Order of two Bloch levels at Γ in a monoclinic lattice with space group P2₁/c

A particle in the infinite continuum has H = −∇² + V, with

V = −C₁ + 0.8 C₂ − 0.6 C₃
C₁ = sin x sin y
C₂ = cos y cos z
C₃ = cos(x + z) cos y

The coordinates are the phases bᵢ·r of the cell's reciprocal basis, so ∇² = ∂x² + 0.5∂x∂z + 1.25∂y² + 1.5∂z², with energies in units of ħ²b₁²/2m. Reciprocal vectors G = (h, j, l) have integer entries, and |G|² = h² + 0.5hl + 1.25j² + 1.5l².

At Bloch vector k = (0, 0, 0), sector A is even under (x, y, z) → (x, −y + π, z + π), and odd under (−x, −y, −z). Sector B is even under (−x, −y, −z) and (x, −y + π, z + π). Bound their lowest levels, E_A and E_B, and Δ = E_B − E_A.

Bounds are rounded outwards (lower ones down, upper ones up). Percentages, and bounds on Δ for this V, come from the printed numbers.

Term by term V ≥ −(1×1 + 0.8×1 + 0.6×1) = −2.4, and subdividing the cell proves V ≥ v = −1.5.

Sector A has symmetrized waves of kinetic energy 1, 1.25, 2.25, …, of which ten are needed.

function | kinetic energy t | mean square
f₁ = sin x | 1 | 1/2
f₂ = sin y | 1.25 | 1/2
f₃ = cos y sin z | 2.75 | 1/4
f₄ = sin(x − z) cos y | 3.25 | 1/4
f₅ = sin(x + z) cos y | 4.25 | 1/4
f₆ = cos 2x sin y | 5.25 | 1/4
f₇ = sin x cos 2y | 6 | 1/4
f₈ = sin 2y cos z | 6.5 | 1/4
f₉ = sin(2x + z) cos y | 7.75 | 1/4
f₁₀ = cos(x + z) sin 2y | 8 | 1/4

C₁f₁ = (1/2) f₂ − (1/2) f₆
C₂f₁ = (1/2) f₄ + (1/2) f₅
C₃f₁ = −(1/2) f₃ + (1/2) f₉
Vf₁ = −0.5 f₂ + 0.3 f₃ + 0.4 f₄ + 0.4 f₅ + 0.5 f₆ − 0.3 f₉
C₁f₂ = (1/2) f₁ − (1/2) f₇
C₂f₂ = (1/2) f₈
C₃f₂ = (1/2) f₁₀
Vf₂ = −0.5 f₁ + 0.5 f₇ + 0.4 f₈ − 0.3 f₁₀

So f₁ has energy θ = 1, and squared couplings (after normalization) w₂ = 0.5² = 0.25, w₃ = 0.3²/2 = 0.045, w₄ = 0.4²/2 = 0.08, w₅ = 0.4²/2 = 0.08, w₆ = 0.5²/2 = 0.125 and w₉ = 0.3²/2 = 0.045. Orthogonal to f₁ and f₂, H ≥ t + v ≥ 2.25 − 1.5 = 0.75. So E = 0.45 is a lower bound if the Schur complement of H − E on f₁ and f₂ is nonnegative. Each other function lowers that by at most the product of its couplings over t + v − E, which leaves 1/2 × [[a, b], [b, c]], with
a = 0.55 − 0.045/0.8 − 0.08/1.3 − 0.08/2.3 − 0.125/3.3 − 0.045/5.8 ≥ 0.351
c = 0.8 − 0.125/4.05 − 0.08/4.55 − 0.045/6.05 ≥ 0.744
b = −0.5
As a > 0 and ac ≥ b², E_A ≥ 0.45. From above, f₁ + u f₂ has energy (1 − u + 1.25 u²)/(1 + u²), and u = 0.78 gives E_A ≤ 0.61.

Sector B starts at t = 0, 1, 2.25, …, of which eleven are needed.

function | t | mean square
g₁ = 1 | 0 | 1
g₂ = sin x sin y | 2.25 | 1/4
g₃ = cos y cos z | 2.75 | 1/4
g₄ = cos 2x | 4 | 1/2
g₅ = cos(x + z) cos y | 4.25 | 1/4
g₆ = cos 2y | 5 | 1/2
g₇ = sin 2y sin z | 6.5 | 1/4
g₈ = sin(x − z) sin 2y | 7 | 1/4
g₉ = sin(x + z) sin 2y | 8 | 1/4
g₁₀ = cos 2x cos 2y | 9 | 1/4
g₁₁ = sin(2x + z) sin 2y | 11.5 | 1/4

C₁g₁ = g₂
C₂g₁ = g₃
C₃g₁ = g₅
Vg₁ = −g₂ + 0.8 g₃ − 0.6 g₅
C₁g₂ = (1/4) g₁ − (1/4) g₄ − (1/4) g₆ + (1/4) g₁₀
C₂g₂ = (1/4) g₈ + (1/4) g₉
C₃g₂ = −(1/4) g₇ + (1/4) g₁₁
Vg₂ = −0.25 g₁ + 0.25 g₄ + 0.25 g₆ + 0.15 g₇ + 0.2 g₈ + 0.2 g₉ − 0.25 g₁₀ − 0.15 g₁₁

Here θ = 0, and w₂ = 1²/4 = 0.25, w₃ = 0.8²/4 = 0.16 and w₅ = 0.6²/4 = 0.09. Keeping g₁ and g₂, with E = −0.501 below 1 − 1.5:
a = 0.501 − 0.16/1.751 − 0.09/3.251 ≥ 0.3819
c = 0.68775 − 0.03125/3.001 − 0.03125/4.001 − 0.005625/5.501 − 0.01/6.001 − 0.01/7.001 − 0.015625/8.001 − 0.005625/10.501 ≥ 0.6629
b = −0.25
As a > 0 and ac ≥ b², E_B ≥ −0.501. From above, g₁ + u g₂ has energy (−0.5 u + 0.5625 u²)/(1 + 0.25 u²), and u = 0.42 gives E_B ≤ −0.106.

So far −1.111 ≤ Δ ≤ −0.556, which already puts B lower. Now let P project on a sector's n functions of least kinetic energy, listed above or not. Ritz's upper bound ignores the rest. Schur's lower bound keeps the couplings to them, but lowers V to −1.5 among them. Aronszajn's lowers W = V + 1.5 ≥ 0 to WP(PWP)⁻¹PW, and also bounds the second level, which Temple's inequality needs.

sector | n | Ritz (upper) | Schur | Aronszajn | Temple | (upper − best lower)/splitting | time
A | 1 | 1.00 | −0.45 | −0.28 | no bound | 180% | 4 ms
A | 3 | 0.61 | 0.45 | 0.47 | 0.10 | 20% | 4 ms
A | 7 | 0.564 | 0.513 | 0.516 | 0.352 | 6.8% | 4 ms
A | 16 | 0.5332 | 0.5243 | 0.5246 | 0.4810 | 1.2% | 5 ms
A | 37 | 0.52592 | 0.52580 | 0.52580 | 0.52446 | 0.017% | 8 ms
A | 84 | 0.52581358 | 0.52581305 | 0.52581306 | 0.52580224 | 7.3×10⁻⁵% | 19 ms
B | 1 | 0.00 | −0.51 | −0.51 | no bound | 72% | 3 ms
B | 3 | −0.10 | −0.25 | −0.24 | −0.39 | 20% | 4 ms
B | 7 | −0.1810 | −0.1852 | −0.1850 | −0.2056 | 0.56% | 4 ms
B | 17 | −0.1827 | −0.1847 | −0.1847 | −0.1970 | 0.28% | 5 ms
B | 41 | −0.184354 | −0.184370 | −0.184369 | −0.184569 | 0.0021% | 8 ms

Hence −0.71018258 ≤ Δ ≤ −0.71016706, and B is lower. Among all the levels at this k (uncertified), E_A is band 2 and E_B is band 1.

First-order perturbation theory gives Δ = −1. Second order gives 1 − 0.25/0.25 − 0.045/1.75 − 0.08/2.25 − 0.08/3.25 − 0.125/4.25 − 0.045/6.75 ≈ −0.12196 for A, which is provably too low, by about 91% of |Δ|. For B it gives 0 − 0.25/2.25 − 0.16/2.75 − 0.09/4.25 ≈ −0.19047, which is provably too low, by about 0.86% of |Δ|.

By Hellmann–Feynman, ⟨C⟩ is a level's slope in that term's amplitude. Every term has mean 0 in f₁ and g₁. The means in the converged states are uncertified, and the last column is proved.

term | mean in state A | in state B | Δ without the term
C₁ | 0.52 | 0.20 | [−0.990, −0.989]
C₂ | −0.10 | −0.14 | [−0.693, −0.692]
C₃ | 0.07 | 0.07 | [−0.708, −0.707]